Is there a complete gap above band 4 of a tetragonal lattice with space group P4₂/n?

An atom in the infinite continuum has H = −∇² + V with

V = −6 cos x cos y cos z + 2 [sin(2x + y) sin z + sin(x − 2y) sin z].

The coordinates are the phases bᵢ·r of the cell's reciprocal basis, so ∇² = ∂x² + ∂y² + 0.75∂z², with energies in units of ħ²b₁²/2m. Reciprocal vectors G = (h, j, l) have integer entries, and |G|² = h² + j² + 0.75l². Bound Δ = min E₅(k) − max E₄(k), over the whole Brillouin zone of the primitive cell.

Bounds are rounded outwards (lower ones down, upper ones up), and squared distances are rounded up. Percentages and bounds on Δ come from the printed numbers, unless marked “before rounding” or “by slope”.

Term by term V ≥ −(6×1 + 2×2) = −10, and subdividing the cell proves V ≥ v = −6.02.

Symmetry and time reversal leave 1/8 of the zone, a polyhedron with corners Γ = (0, 0, 0), Z = (0, 0, 1/2), M = (1/2, 1/2, 0), M′ = (1/2, −1/2, 0), A = (1/2, 1/2, 1/2) and A′ = (1/2, −1/2, 1/2), where |k|² ≤ 11/16. Plane waves up to a cutoff give upper bounds. On the rest H(k) ≥ d(G) = (|G| − |k|max)² − 6.02. If every d exceeds −0.2, subtracting Σ V|G⟩⟨G|V/(d + 0.2) over them (Schur) gives a lower matrix, whose levels below −0.2 are lower bounds at every k. Where a coarse search puts the edges, the two matrices give:

G² up to | waves | least d | E₄ at Z | E₅ at Γ
3 | 29 | (√4 − 0.829)² − 6.02 ≈ −4.6 | ≤ −0.76, no lower bound | ≤ 0.60, no lower bound
5.75 | 81 | (√6.75 − 0.829)² − 6.02 ≈ −2.9 | ≤ −1.48, no lower bound | ≤ −0.31, no lower bound
9.75 | 147 | (√10 − 0.829)² − 6.02 ≈ −0.6 | ≤ −1.65, no lower bound | ≤ −0.41, no lower bound
14.75 | 277 | (√15.75 − 0.829)² − 6.02 ≈ 3.8 | [−1.776, −1.727] | [−0.537, −0.492]
20 | 455 | (√20.75 − 0.829)² − 6.02 ≈ 7.9 | [−1.7457, −1.7393] | [−0.514, −0.502]

With 455 waves, the symmetry points and corners show that Δ ≤ −0.5 + 1.75 = 1.25:

k | levels for V = 0 | lower bands, roughly | E₄ | E₅
Γ | 0, 3/4 (×2), 1 (×4) | −1.9, −1.8, −1.7 | [−1.75, −1.73] | [−0.52, −0.50]
Z | 3/16 (×2), 19/16 (×8) | −1.8, −1.8, −1.7 | [−1.75, −1.73] | [−0.39, −0.37]
X = (1/2, 0, 0) | 1/4 (×2), 1 (×4) | −1.8, −1.8, −1.7 | [−1.76, −1.74] | [−0.39, −0.37]
R = (1/2, 0, 1/2) | 7/16 (×4), 23/16 (×8) | −1.8, −1.8, −1.8 | [−1.79, −1.77] | [−0.37, −0.34]
M | 1/2 (×4), 5/4 (×8) | −1.8, −1.8, −1.8 | [−1.79, −1.77] | [−0.37, −0.35]
A | 11/16 (×8) | −1.8, −1.8, −1.8 | [−1.77, −1.76] | [−0.39, −0.37]

In between, use that H(k) − |k|² is affine in k. Cut the domain into eight cells and freeze the four lowest states of each centre. Their top Ritz value is at least E₄ and convex in k, so the corners prove E₄ ≤ −1.48:

corners (worst 6 cells) | top Ritz value there
Γ, (1/2, 0, 1/4), (1/2, 0, 1/2), A′ | −1.48, −1.72, −1.70, −1.57
Γ, (1/2, 0, 1/4), A, (1/2, 0, 1/2) | −1.48, −1.72, −1.57, −1.70
Γ, (1/2, 0, 1/4), M′, A′ | −1.50, −1.65, −1.64, −1.59
Γ, M, A, (1/2, 0, 1/4) | −1.50, −1.64, −1.59, −1.65
Γ, Z, (1/2, 0, 1/2), A′ | −1.53, −1.63, −1.66, −1.53
Γ, Z, A, (1/2, 0, 1/2) | −1.53, −1.63, −1.53, −1.66

For E₅, cut the domain afresh, and in each cell add to the lower matrix a large multiple of the projector on the centre's four lowest states. That has rank four, so the least eigenvalue μ is still at most E₅. For any point c, μ − |k − c|² is concave in k, so its least value at the corners bounds the whole cell. With rounded entries this gives E₅ ≥ −0.75:

corners (worst 6 cells) | μ there | c | squared distance to c | least difference
Γ, (1/2, 0, 1/4), (1/2, 0, 1/2), A′ | −0.62, −0.39, −0.39, −0.50 | (0.21, −0.21, 0.21) | 0.13, 0.13, 0.20, 0.24 | −0.75
Γ, (1/2, 0, 1/4), A, (1/2, 0, 1/2) | −0.62, −0.39, −0.51, −0.42 | (0.21, 0.21, 0.21) | 0.13, 0.13, 0.24, 0.20 | −0.75
Γ, Z, (1/2, 0, 1/2), A′ | −0.63, −0.43, −0.40, −0.50 | (0.2, −0.2, 0.2) | 0.11, 0.15, 0.20, 0.25 | −0.75
Γ, (1/2, 0, 1/4), M′, A′ | −0.58, −0.40, −0.42, −0.51 | (0.22, −0.22, 0.22) | 0.14, 0.13, 0.20, 0.22 | −0.73
Γ, M, A, (1/2, 0, 1/4) | −0.58, −0.43, −0.52, −0.40 | (0.23, 0.23, 0.23) | 0.15, 0.19, 0.21, 0.13 | −0.73
Γ, M, M′, (1/2, 0, 1/4) | −0.54, −0.48, −0.45, −0.41 | (0.42, 0.02, 0) | 0.18, 0.24, 0.28, 0.06 | −0.73

Conversely, E₄ ≥ −1.7457 at Z and E₅ ≤ −0.502 at Γ, so Δ ≤ 1.2437. The slack is the distance to that, as a share of its size. Now bisect the worst cell repeatedly, each half keeping its parent's bound if that is better. Here the corner values and distances aren't rounded. For comparison, the last column uses only that √(E + 6.02) has slope at most 1 in k, with at least as many cells.

cells | max E₄ ≤ | min E₅ ≥ | Δ ≥ | slack | time | Δ ≥, by slope
3 + 3 | −1.28 | −0.86 | 0.42 | 66% | 0.5 s | −4.63
8 + 8 | −1.48 | −0.75 | 0.73 | 41% | 1.8 s | −2.91
40 + 40 | −1.65 | −0.54 | 1.11 | 11% | 9.8 s | −1.17
200 + 200 | −1.718 | −0.514 | 1.204 | 3.2% | 46 s | −0.13
800 + 200 | −1.735 | −0.514 | 1.221 | 1.8% | 70 s | 0.38

So 1.221 ≤ Δ ≤ 1.2437, and the gap is complete. Before rounding, the cutoff's uncertainty in the two levels behind the upper bound makes up 81% of this interval. The cells that could still hold the edges are too spread out to locate them.

The same proof at other depths gives:

V scaled by | max E₄ | min E₅ | Δ
0.25 | [0.67, 0.70] | [0.67, 0.68] | [−0.03, 0.01]
0.5 | [−0.03, 0.01] | [0.45, 0.46] | [0.44, 0.49]
0.75 | [−0.84, −0.81] | [0.05, 0.07] | [0.86, 0.91]
1 | [−1.7457, −1.735] | [−0.514, −0.502] | [1.221, 1.2437]